The saturation field of the spin-(3/2, 1) Heisenberg asymmetric sawtooth chain with single-ion anisotropy

Each cell n ∈ ℤ has spins aₙ and bₙ of lengths 3/2 and 1 (ħ = 1), and

H = H₀ − h Sᶻ_total, with H₀ = Σₙ [aₙ·bₙ + 0.75 bₙ·aₙ₊₁ + 0.5 aₙ·aₙ₊₁ − (aᶻₙ)² − (bᶻₙ)²].

Bracket h_sat, the least h at which the polarized state is a ground state.

Bounds and percentage ranges are rounded outwards (lower ends down, upper ends up), but values after ≈ are rounded to the nearest. Excesses come from the printed numbers.

The polarized state has ⟨H₀⟩ = 3/2 + 0.75 × 3/2 + 0.5 × 9/4 − 9/4 − 1 = 0.5 per cell. A magnon (one spin lowered by a step) of momentum k costs an eigenvalue of h + T, where the Hermitian matrix T has

T_aa = −1.25 + 1.5 cos k, T_bb = −1.625, T_ab = √6 (0.5 + 0.375 e^(−ik)).

With u = cos k, det(h + T) = h² + 1.5uh − 2.875h − 4.6875u − 0.3125. This is h² − 1.375h − 5 at k = 0 and h² − 4.375h + 4.375 at k = π. Over all k, the largest root in h occurs at k = 0. Below it a magnon lowers the energy, so h_sat ≥ h₁ = (11 + √1401)/16 ≈ 3.02687.

For each spin let ν = s − Sᶻ and β = S⁺/√(2s). Then, summing the quadratic form over sites, H = const + β†(h + T)β + V, with

V = Σₙ [ν(aₙ)ν(bₙ) + 0.75 ν(bₙ)ν(aₙ₊₁) + 0.5 ν(aₙ)ν(aₙ₊₁) + (h − 4.25) ν(aₙ)(ν(aₙ) − 1)/3 + (h − 3.625) ν(bₙ)(ν(bₙ) − 1)/2].

Magnons attract through ν(aₙ)(ν(aₙ) − 1) and ν(bₙ)(ν(bₙ) − 1), so h₁ might not suffice.

N magnons that change H₀ by E prove h_sat ≥ −E/N. A site named twice is lowered twice. On Bloch sums of the magnon pairs a₁a₁, a₁b₁, b₁b₁ and b₁a₂ with momentum 0, H₀ changes by [[−4.5, √2, 0, 0.75√2], [√2, −1.875, 0.5√6, 0.75], [0, 0.5√6, −5.25, 0.375√6], [0.75√2, 0.75, 0.375√6, −2.125]], with lowest level at most −6.0745, so h_sat ≥ 3.0372, above h₁. Each row below limits the span from the first magnon to the last, in sites ordered a₁, b₁, a₂, …, which cramps the larger N.

N | greatest span | states | momentum | mean span | h_sat ≥ | above h₁?
2 | 48 | 98 | 0 | 0.3 | 3.1162 | yes
3 | 24 | 649 | π | 0.2 | 3.4585 | yes
4 | 12 | 884 | π | 6.7 | 3.3476 | yes
5 | 8 | 856 | π | 4.9 | 3.3103 | yes
6 | 6 | 605 | 0 | 4.1 | 3.4396 | yes

The three magnons favour a₁a₁a₁ (88%), a₁a₁b₁ (3.6%) and a₁a₁a₂ (2.3%), with the rest spread over other configurations.

From above, H is the sum of the translates of

K = a₁·b₁ + (3/4) b₁·a₂ + (1/2) a₁·a₂ − (1/2) [(aᶻ₁)² + (aᶻ₂)²] − (bᶻ₁)² − h[(1/2) (aᶻ₁ + aᶻ₂) + bᶻ₁],

whose polarized state lies below all its states with 1, 2, 3 and 4 magnons beyond h ≈ 3.305, 3.350, 3.769 and 2.582 respectively (no larger number needs more than the highest of these), so h_sat ≤ 3.769. Longer runs of sites, and added terms that cancel between translates, give these upper bounds:

best cluster tried of each length | equal shares | best terms added | excess over 3.4585 | time
a₁b₁a₂ | 3.769 | 3.499 | 1.2% | 0.1 s
b₁…a₃ | 5.264 | 3.489 | 0.88% | 0.2 s
a₁…a₃ | 5.130 | 3.4653 | 0.20% | 1 s
a₁…b₃ | 4.644 | 3.4650 | 0.19% | 8 s

So 3.4585 ≤ h_sat ≤ 3.4650, which exceeds h₁ by 14.2 to 14.5%. The lower bound comes from the row with N = 3 and greatest span 24, and the upper from the row a₁…b₃, by separate certificates that are not printed.

With coupling g on (aᶻₙ)² + (bᶻₙ)², and 2, 3 and 4 magnons kept within spans of only 32, 16 and 10 sites, which can understate or hide their binding:

g | h₁ | reached at | from 2 to 4 magnons | best upper bound on a₁…a₃
−0.25 | (53 + √249)/16 ≈ 4.2987 | k = π | not needed | 4.2988
−0.5 | (47 + √193)/16 ≈ 3.8058 | k = π | not needed | 3.8058
−1.5 | (−1 + √1537)/16 ≈ 2.3878 | k = 0 | 3.4079 (N = 3) | 3.4123
−2 | (−13 + √1705)/16 ≈ 1.7682 | k = 0 | 3.3780 (N = 3) | 3.3809
−3 | (−37 + √2137)/16 ≈ 0.5767 | k = 0 | 3.3433 (N = 3) | 3.3449